A quantum dot of 13 unit cubes in three layers

Layer 1:
· · · ·
· · · ·
A · B ·
C · · ·

Layer 2:
· D · ·
E F · ·
G H I J
· · · ·

Layer 3:
· · · ·
· · K ·
· L M ·
· · · ·

Layers are stacked along z, with x to the right and y up the page. Bound the lowest eigenvalue λ of the continuum −∇² in the union of A to M, with ψ = 0 on its surface. Then bound the probabilities of some well-occupied cubes.

Bounds, including those on probabilities, are rounded outwards (lower ones down, upper ones up). Gaps and the probabilities' ranges come from the printed bounds.

Enlarging the dot lowers λ, so the enclosing 4×4×3 box gives λ ≥ π²(1/16 + 1/16 + 1/9) ≥ 2.330. The ball of the same volume 13, with a radius just under 1.4587, lies lower too (Faber–Krahn), so λ ≥ π²/1.4587² ≥ 4.638. Along a wall-to-wall chord of length ℓ, the kinetic energy is at least π²/ℓ² per unit probability. Summed over the axis-parallel chords through a point, 1/ℓ² is 1/16 + 1/9 + 1/4 = 61/144 in H; 1/16 + 1/4 + 1/4 = 9/16 in G; 1/9 + 1/4 + 1/4 = 11/18 in M; 1/16 + 1/9 + 1 = 169/144 in I; 1/9 + 1/4 + 1 = 49/36 in F; 1/4 + 1/4 + 1 = 3/2 in A, E and L; and no less in B, C, D, J and K. So λ ≥ 61π²/144 ≥ 4.180.

A plane section, which costs at least its own lowest level (certified separately), can replace two of the chords. Each cube then pays for its section and for the chord normal to it.

normal | sections and their lower bounds | a cheapest cube | λ ≥
x | ACEG 8.58; BIKM, DFHL 9.35; J 19.73 | G: 8.58 + π²/16 | 9.19
y | ABGHIJLM 4.13; EF 12.33; C, D, K 19.73 | H: 4.13 + π²/9 | 5.22
z | DEFGHIJ 4.47; KLM 9.58; AC 12.33; B 19.73 | I: 4.47 + π²/9 | 5.56

The inscribed 2×2×1 box EFGH gives λ ≤ 3π²/2 ≤ 14.81. A better trial state mixes the normalized ground states of four boxes, each extended by zero: u₁ on EFGH (2×2×1, level 14.81), u₂ on HILM (2×1×2, level 14.81), u₃ on AG (1×1×2, level 22.21) and u₄ on KM (1×2×1, level 22.21). Where they overlap, (∫uᵢuⱼ, ∫∇uᵢ·∇uⱼ) is (0.114, 0.283) for u₁u₂; (0.216, 1.61) for u₁u₃ and u₂u₄. These are rounded to the safe side, and ψ = 10u₁ + 10u₂ + u₃ + u₄ has ∫ψ² ≥ 233.44 and ∫|∇ψ|² ≤ 3127.42, so λ ≤ 13.40.

Hersch's method gives each shared face its own number p, and adds p∫ψ² over that face to the energy on one side and −p∫ψ² on the other, which changes nothing in total. Each cube then separates into intervals with these Robin coefficients at their ends (∞ at walls), and λ is at least the lowest cube's level. The table gives each interval's two coefficients and its ground state, with rounded constants and coordinates measured within the cube, and adds up the exact levels, each rounded down.

cube | x ends: ground state | y | z | level ≥
A | (∞, ∞): sin(πx) | (3, ∞): sin(2.46(1−y)) | (∞, −2.3): sinh(2.25z) | 9.86 + 6.03 − 5.06 = 10.83
B | (∞, ∞): sin(πx) | (∞, ∞): sin(πy) | (∞, −3): sinh(2.98z) | 9.86 + 9.86 − 8.91 = 10.81
C | (∞, ∞): sin(πx) | (∞, −3): sinh(2.98y) | (∞, ∞): sin(πz) | 9.86 − 8.91 + 9.86 = 10.81
D | (∞, ∞): sin(πx) | (−3, ∞): sinh(2.98(1−y)) | (∞, ∞): sin(πz) | 9.86 − 8.91 + 9.86 = 10.81
E | (∞, −0.7): sin(0.921x) | (−0.9, ∞): sin(0.542(1−y)) | (∞, ∞): sin(πz) | 0.84 + 0.29 + 9.86 = 10.99
F | (0.7, ∞): sin(1.92(1−x)) | (−1.7, 3): sinh(1.67(1−y) + 0.63) | (∞, ∞): sin(πz) | 3.68 − 2.78 + 9.86 = 10.76
G | (∞, −0.5): sin(1.17x) | (∞, 0.9): sin(1.99y) | (2.3, ∞): sin(2.35(1−z)) | 1.35 + 3.97 + 5.50 = 10.82
H | (0.5, 0.8): cos(1.08x − 0.44) | (∞, 1.7): sin(2.22y) | (∞, 1.5): sin(2.17z) | 1.15 + 4.94 + 4.72 = 10.81
I | (−0.8, 3): sinh(0.340(1−x) + 0.11) | (∞, ∞): sin(πy) | (3, −0.2): sin(1.05z + 0.34) | −0.12 + 9.86 + 1.09 = 10.83
J | (−3, ∞): sinh(2.98(1−x)) | (∞, ∞): sin(πy) | (∞, ∞): sin(πz) | −8.91 + 9.86 + 9.86 = 10.81
K | (∞, ∞): sin(πx) | (−3, ∞): sinh(2.98(1−y)) | (∞, ∞): sin(πz) | 9.86 − 8.91 + 9.86 = 10.81
L | (∞, 0.2): sin(1.69x) | (∞, ∞): sin(πy) | (−1.5, ∞): sinh(1.29(1−z)) | 2.85 + 9.86 − 1.66 = 11.05
M | (−0.2, ∞): sin(1.43(1−x)) | (∞, 3): sin(2.46y) | (0.2, ∞): sin(1.69(1−z)) | 2.05 + 6.03 + 2.85 = 10.93

Hence λ ≥ 10.76, set by F, which beats the planes' 9.19. Subdividing tightens this. Each row below uses the optimal p on its grid for the lower bound, and Rayleigh–Ritz with piecewise triquadratic functions for the upper one. Graded parts grow as 1:3:5 from both ends.

parts per side | numbers p | functions | lower | upper | gap/upper | time
1 | 14 | 29 | 10.87 | 12.65 | 14% | 10 ms
2 equal | 212 | 483 | 11.40 | 12.41 | 8.1% | 40 ms
4 equal | 2096 | 5159 | 11.82 | 12.29 | 3.8% | 0.4 s
4 graded | 2096 | 5159 | 11.93 | 12.27 | 2.8% | 0.5 s
6 graded | 7524 | 19019 | 12.07 | 12.24 | 1.4% | 4.2 s

Add a potential ±v where the ground state has probability P. As a trial state it gives λ(±v) ≤ λ ± vP, so with λ ≤ 12.24, Hersch's lower bounds on λ(+v) and λ(−v) confine P.

place | v | λ(+v) ≥ | λ(−v) ≥ | proved range of P | best trial state
H | 5 | 13.33 | 9.54 | 21.8% to 54.0% | 37.7%
I | 5 | 12.31 | 10.59 | 1.4% to 33.0% | 13.3%
G | 5 | 12.26 | 10.71 | 0.4% to 30.6% | 11.3%